Ground-state conditions on ⟨X⟩ for the transverse-field Ising ferromagnet on a partly bond-decorated hexaboride net, J = (−0.3, −1), h = 2.5

Spins 1/2 with Pauli matrices X, Y, Z sit on the infinite hexaboride net with an extra site on each bond of one kind. Its 3D cell has nine sites (A1 to A6, B1 to B3), and B1(1,0,0) is B1 shifted by (1,0,0) cells. Each cell's 18 bonds form two symmetry classes:
class 1, J₁ = −0.3: A1–A2, A1–A4, A1–A5, A1–A6, A2–A3, A2–A4, A2–A6, A3–A4, A3–A5, A3–A6, A4–A5, A5–A6 (original bonds, making octahedra)
class 2, J₂ = −1: A1–B1(1,0,0), A2–B3(0,0,−1), A3–B1, A4–B2, A5–B3, A6–B2(0,1,0) (making three-site paths)
H = Σ J ZᵢZⱼ − h Σ Xᵢ counts each bond once, with h = 2.5. Bound x(A), the mean of ⟨X⟩ over the A sites, from both sides, for every periodic state that has the least energy per site, e.

Bounds and ranges are rounded outwards (lower ends down, upper ends up). Widths and percentages come from the printed numbers.

Let z₁, z₂ be the means of ⟨ZZ⟩ over each class and x(A), x(B) those of ⟨X⟩ over each letter's sites. Then e = −0.4 z₁ − (2/3)z₂ − (5/3)x(A) − (5/6)x(B). A ground state is stationary, ⟨[H, O]⟩ = 0 for any local O. It is also stable, ⟨P†[H, P]⟩ ≥ 0, as no local operator P can lower its energy (Bratteli–Kishimoto–Robinson). Both conditions are linear in the state, so they survive averaging over symmetries.

Call A1 site 0 and its neighbours A2, A4, A5, A6, B1(1,0,0) sites 1 to 5. Then
  [H, Z₀]/2i = 2.5 Y₀
  [H, Y₀]/2i = −2.5 Z₀ + 0.3 X₀Z₁ + 0.3 X₀Z₂ + 0.3 X₀Z₃ + 0.3 X₀Z₄ + X₀Z₅
For P = aZ₀ + ibY₀, stability reads a²(2.5 x(A)) + 2ab(2.5) + b²(2.5 x(A) + 1.2 z₁ + z₂) ≥ 0 for all real a and b. So x(A) > 0 and, since |⟨ZZ⟩| ≤ 1, the determinant gives 2.5 x(A)² + 2.2 x(A) ≥ 2.5. That alone proves x(A) ≥ 0.652.
Stationarity of Y₀Z₁, with equivalent strings merged, is
  0.3 x(A) + 2.5 ⟨Y₀Y₁⟩ − 2.5 z₁ + 0.6 ⟨X₀Z₁Z₂⟩ + 0.3 ⟨X₀Z₁Z₃⟩ + ⟨X₀Z₁Z₅⟩ = 0.

Any state bounds e from above. These repeat a unit along the given cell vectors, perhaps with commuting or disjoint gates on top, so that interval arithmetic can evaluate them on the infinite lattice.
optimized unit | repeated by | e ≤
nine unentangled spins | (1,0,0) (0,1,0) (0,0,1) | −2.5 + 10⁻⁶
nine spins with 18 commuting gates exp(−iθSᶻSᶻ), one a bond, in local axes | (1,0,0) (0,1,0) (0,0,1) | −2.5778
one 15-site and one 3-site cluster | (1,1,0) (1,0,1) (0,1,1) | −2.5712
one 15-site and one 3-site cluster joined by three 4-site gates | (1,1,0) (1,0,1) (0,1,1) | −2.5762

The matrix ⟨P†Q⟩ over any list of operators is positive semidefinite in every state. A ground state averaged over symmetries keeps its energy, so entries can be equated under translations and 48 point operations, and many vanish or coincide by spin symmetries and time reversal. Optimizing over the remaining entries, or moments, is a semidefinite program, whose dual certificate is verified in interval arithmetic. Lists are centred on A1 and B1, with 1 included, and reach is the sum of an operator's sites' distances from the centre, in bonds. This positivity uses X, Y, Z to reach 3 (63+63); H's own bond strings to reach 4 (18+18); other Pauli strings on bonds to reach 3 (144+80); products of spins two steps apart to reach 2 (108+81). Stability uses X, Y, Z to reach 3 (63+63); bond strings to reach 2 (81+18). The equations come from those short products O of two listed operators whose commutator needs no new moment. Each row minimizes and maximizes x(A), and also e where no trial energy is assumed.
row | constraints | moments | equations | x(A) | width, of the possible 2 | e | seconds for x(A)
1 | positivity, and e at most the unentangled state's | 1041 | 0 | 0.836 to 1.000 | 8.2% | ≥ −2.5814 | 4
2 | positivity, and e at most the best trial state's | 1041 | 0 | 0.951 to 0.982 | 1.6% | ≥ −2.5814 | 5
3 | positivity and stationarity, with no trial state | 1041 | 72 | −0.974 to 0.970 | 97% | −2.5814 to 2.5780 | 4
4 | row 3, and stability for P on one site | 1041 | 72 | 0.916 to 0.970 | 2.7% | −2.5814 to −2.5042 | 5
5 | row 3, and stability for sums of one-site operators | 1106 | 97 | 0.965 to 0.970 | 0.25% | −2.5813 to −2.5755 | 5
6 | row 5, with bond strings in those sums | 1430 | 188 | 0.968 to 0.970 | 0.10% | −2.5813 to −2.5811 | 11
7 | row 6 without stationarity | 1430 | 0 | 0.968 to 0.970 | 0.10% | −2.5814 to −2.5811 | 9
8 | row 6, and e at most the best trial state's | 1430 | 188 | 0.968 to 0.970 | 0.10% | ≥ −2.5813 | 10
9 | row 8 with longer lists | 3369 | 232 | 0.968 to 0.970 | 0.10% | ≥ −2.5813 | 110

Row 9 takes X, Y, Z to reach 4 (129+93); H's own bond strings to reach 6 (31+34); other Pauli strings on bonds to reach 4 (144+144); products of spins two steps apart to reach 3 (180+81); three-spin products to reach 2 (270+27) for positivity. The trial energy alone (row 2) leaves a window of 0.031, stability and stationarity alone (row 6) leave 0.002, and together (row 8) they leave 0.002. With no wavefunction at all, the conditions prove e ≤ −2.5811, which beats every trial state here.

The rows' certificates aren't printed. Row 5 gives the best lower bound on e, and row 6 the best upper one. So −2.5813 ≤ e ≤ −2.5811. Quantum Monte Carlo on 576 sites at temperature 1/10 gives an uncertified −2.5822 ± 0.0007, which is 0.0009 below the lower bound, but within twice its error of it.
The result is 0.968 ≤ x(A) ≤ 0.970, from row 6. The unentangled state has 1.000, which is ruled out, and the best trial state has 0.973, which is ruled out. Row 8 also bounds other symmetry-averaged means:
mean | proved range
z₁ | 0.078 to 0.081
z₂ | 0.201 to 0.203
x(B) | 0.959 to 0.960
ZZ on A1–A3(1,0,0) (2 steps apart) | 0.059 to 0.062
ZZ on A1–B2 (2 steps apart) | 0.023 to 0.027
ZZ on A1–A2(1,0,0) (3 steps apart) | 0.006 to 0.012

At other fields, row 6 needs no trial state to give:
h | x(A) | e | width of e's range, relative to its lower end
1 | 0.491 to 0.804 | −1.3127 to −1.1935 | 9.1%
1.5 | 0.804 to 0.904 | −1.6505 to −1.6367 | 0.84%
2 | 0.945 to 0.950 | −2.1035 to −2.1026 | 0.043%
3 | 0.979 to 0.980 | −3.0672 to −3.0671 | 0.0033%
3.5 | 0.984 to 0.986 | −3.5574 to −3.5572 | 0.0056%
4.5 | 0.991 to 0.992 | −4.5444 to −4.5442 | 0.0044%